A particle in a convex octagon

The vertices are A(0, 0), B(6, 0), C(8, 3), D(8, 4), E(7, 5), F(5, 6), G(4, 6) and H(1, 4). Bound the lowest eigenvalue λ of the continuum −∇² with hard walls.

Bounds are rounded outwards (lower ones down, upper ones up), and mean energies are rounded up. Gaps and errors come from the printed bounds.

Each side has a linear function d that vanishes on it, and a point's distance from it is d/|∇d|.

side | function | length | value at (4, 3) | length/distance
AB | d₁ = y | 6 | 3 | 2
BC | d₂ = 2y + 18 − 3x | √13 | 12 | 13/12
CD | d₃ = 8 − x | 1 | 4 | 1/4
DE | d₄ = 12 − x − y | √2 | 5 | 2/5
EF | d₅ = 17 − x − 2y | √5 | 7 | 5/7
FG | d₆ = 6 − y | 1 | 3 | 1/3
GH | d₇ = 2x + 10 − 3y | √13 | 9 | 13/9
HA | d₈ = 4x − y | √17 | 13 | 17/13

The area is S = 35.5, the perimeter P = 22.984, and the last column adds up to Q = 7.5331. As 5d₁ + 2d₂ + 3d₇ = 66, the inradius is R ≤ 66/(5 + 2√13 + 3√13) ≤ 2.867. With j = 2.4048255… the first zero of J₀, the classical inequalities for convex regions give:

name | inequality | bound
Hersch | λ ≥ (π/2R)² | 0.3001
Makai | λ ≥ (πP/4S)² | 0.2585
Faber–Krahn | λ ≥ πj²/S | 0.5117
Pólya–Szegő | λ ≤ j²Q/2S | 0.6136
Pólya | λ ≤ (πP/2S)² | 1.035

Next, |∇ψ|² = (1/10)(∂xψ + 3∂yψ)² + (1/10)(3∂xψ − ∂yψ)². The longest chords in these directions are 2×(1, 3) (between G and (2, 0)) and (23/11)×(3, −1) (between H and (80/11, 21/11)). On a chord t×v, the squared derivative along v costs at least π²/t², so λ ≥ π²(1/40 + 121/5290) ≥ 0.4724.

Barta's bound is the infimum of −∇²φ/φ for a positive φ. With φ = d₁^0.8 d₂^0.3 d₃^0.7 d₅^0.4 d₆^0.5 d₇^0.3 d₈^0.8 that ratio is

0.16/d₁² + 2.73/d₂² + 0.21/d₃² + 1.2/d₅² + 0.25/d₆² + 2.73/d₇² + 2.72/d₈² − 0.96/(d₁d₂) + 1.28/(d₁d₅) + 0.8/(d₁d₆) + 1.44/(d₁d₇) + 1.28/(d₁d₈) − 1.26/(d₂d₃) + 0.24/(d₂d₅) + 0.6/(d₂d₆) + 2.16/(d₂d₇) + 6.72/(d₂d₈) − 0.56/(d₃d₅) + 0.84/(d₃d₇) + 4.48/(d₃d₈) − 0.8/(d₅d₆) − 0.96/(d₅d₇) + 1.28/(d₅d₈) − 0.9/(d₆d₇) − 0.8/(d₆d₈) − 5.28/(d₇d₈).

Exact Bernstein coefficients on 13 triangles show it to be at least 0.361. At (4.4, 3.4), where d = (3.4, 11.6, 3.6, 4.2, 5.8, 2.6, 8.6, 14.2), it is 0.3620. This bound is below Faber–Krahn's.

Crouzeix–Raviart elements prove λ₂ ≥ 1.19, so Temple's bound is mean − variance/(1.19 − mean). The trial states are d₁d₂d₃d₄d₅d₆d₇d₈ times a polynomial. The mean energy and variance below belong to the polynomial that is best for Temple, and Rayleigh's upper bound has its own.

degree | terms | mean | variance | Temple | Rayleigh | gap/Rayleigh | time
0 | 1 | 1.056 | 1.03 | no bound | 1.056 | – | 8 ms
1 | 3 | 0.7533 | 0.19625 | 0.3039 | 0.7212 | 58% | 9 ms
2 | 6 | 0.6823 | 0.15554 | 0.3759 | 0.6395 | 41% | 10 ms
4 | 15 | 0.6644 | 0.1236 | 0.4292 | 0.5867 | 27% | 20 ms
6 | 28 | 0.66061 | 0.10113 | 0.4695 | 0.5692 | 18% | 30 ms
8 | 45 | 0.66151 | 0.0921 | 0.4872 | 0.5620 | 13% | 50 ms

Lehmann–Goerisch with 1156 quintic finite-element functions gives 0.5561205 ≤ λ ≤ 0.5561210. Measured from the latter, Temple's error at degree 8 is about 12 times Rayleigh's. At E, with 161.6°, ψ grows as r^1.11, but these polynomials as r².